Bound states of a tree with five attractive vertices and one lead

The wires are AB, AC, EG of length 1; AD, DE, DF, FH, FI, GJ of length 2. A half-infinite lead starts at J. A continuous ψ has the energy ∫ψ′² + Σαψ(vertex)², with α = −1 at B and I; α = −1/2 at A, E and G; α = 0 at C; α = 1 at F; α = 2 at D and H; α = 3 at J. Count the levels λ = −κ² below the continuum, and bound them.

Bounds on λ and κ are rounded outwards (lower ones down, upper ones up), and for the supersolution κ coth κℓ is rounded down and κ/sinh κℓ up. Percentages and factors come from the printed bounds, and are rounded up.

For given vertex values, named after the vertices, the least energy is approached with ψ linear on the wires and nearly constant on the leads:

2A² + C² + 7D²/2 + E² + 5F²/2 + G² + 5H²/2 − I²/2 + 7J²/2 − 2AB − 2AC − AD − DE − DF − 2EG − FH − FI − GJ
= (C − A)² + (5/2)(H − F/5)² − (1/2)(I + F)² + (29/10)(F − 5D/29)² + (7/2)(J − G/7)² + (13/14)(G − 14E/13)² − (1/13)(E + 13D/2)² + (773/116)(D − 58A/773)² + (744/773)(A − 773B/744)² − (773/744)B².

With three negative squares, there are exactly three negative levels.

Cutting every wire at its midpoint lowers all levels, and forcing ψ = 0 at a vertex's neighbours raises the lowest. Either way, each attractive vertex is left at the centre of a star, whose κ solves one equation.

vertex | cut star | pinned star
A | κ[2 tanh(κ/2) + tanh(κ)] = 1/2, κ ≤ 0.514 | unbound: Σ1/ℓ = 5/2 ≥ 1/2
B | κ[tanh(κ/2)] = 1, κ ≤ 1.544 | unbound: Σ1/ℓ = 1 ≥ 1
E, G | κ[tanh(κ/2) + tanh(κ)] = 1/2, κ ≤ 0.602 | unbound: Σ1/ℓ = 3/2 ≥ 1/2
I | κ[tanh(κ)] = 1, κ ≤ 1.2 | κ[coth(2κ)] = 1, κ ≥ 0.957

So −2.39 ≤ λ₁ ≤ −0.915.

For given vertex values, the least energy plus κ²∫ψ² is a quadratic form. Its matrix Q has the diagonal α + κ×(leads) + Σκ coth κℓ and the off-diagonals −κ/sinh κℓ. At κ = 0.99, (κ coth κℓ, κ/sinh κℓ) is (1.307, 0.854) for ℓ = 1; (1.028, 0.279) for ℓ = 2. Rounded down and applied to (5, 14, 4, 1, 1, 2, 1, 1, 20, 1), Q gives

A: 3.142×5 − 0.854×(14 + 4) − 0.279×1 = 0.059
B: 0.307×14 − 0.854×5 = 0.028
C: 1.307×4 − 0.854×5 = 0.958
D: 5.084×1 − 0.279×(5 + 1 + 2) = 2.852
E: 1.835×1 − 0.279×1 − 0.854×1 = 0.702
F: 4.084×2 − 0.279×(1 + 1 + 20) = 2.03
G: 1.835×1 − 0.854×1 − 0.279×1 = 0.702
H: 3.028×1 − 0.279×2 = 2.47
I: 0.028×20 − 0.279×2 = 0.002
J: 5.018×1 − 0.279×1 = 4.739

Such a positive vector with no negative row (a supersolution) makes Q positive semidefinite, so λ₁ ≥ −0.9801. In general Q has one negative pivot for each level below −κ². Take the pivots from A to J.

At κ = 0.981 they are 3.12, 0.067, 0.252, 4.48, 1.80, 4.04, 1.42, 3.00, 0.00085, 4.95, and at 0.98 the negative one is I's −8.7×10⁻⁵, so −0.9624 ≤ λ₁ ≤ −0.9604.
At κ = 0.968 they are 3.10, 0.056, 0.042, 0.779, 1.70, 3.92, 1.37, 2.99, −0.012, 4.92, and at 0.967 the negative ones are D's −3.0 and I's −0.012, so −0.9371 ≤ λ₂ ≤ −0.9350.
At κ = 0.235 they are 2.07, −0.455, 1.04, 3.61, 0.990, 2.54, 0.062, 2.44, −0.561, 0.013, and at 0.234 the negative ones are B's −0.46, I's −0.56 and J's −0.061, so −0.05523 ≤ λ₃ ≤ −0.05475.

Against those upper bounds, κ² of the deepest cut stars overstates the binding energies by at most a factor of 2.5, 55% and a factor of 6.7, and the supersolution, with κ set just above the numerical ground state's, overstates the first by at most 2.1%.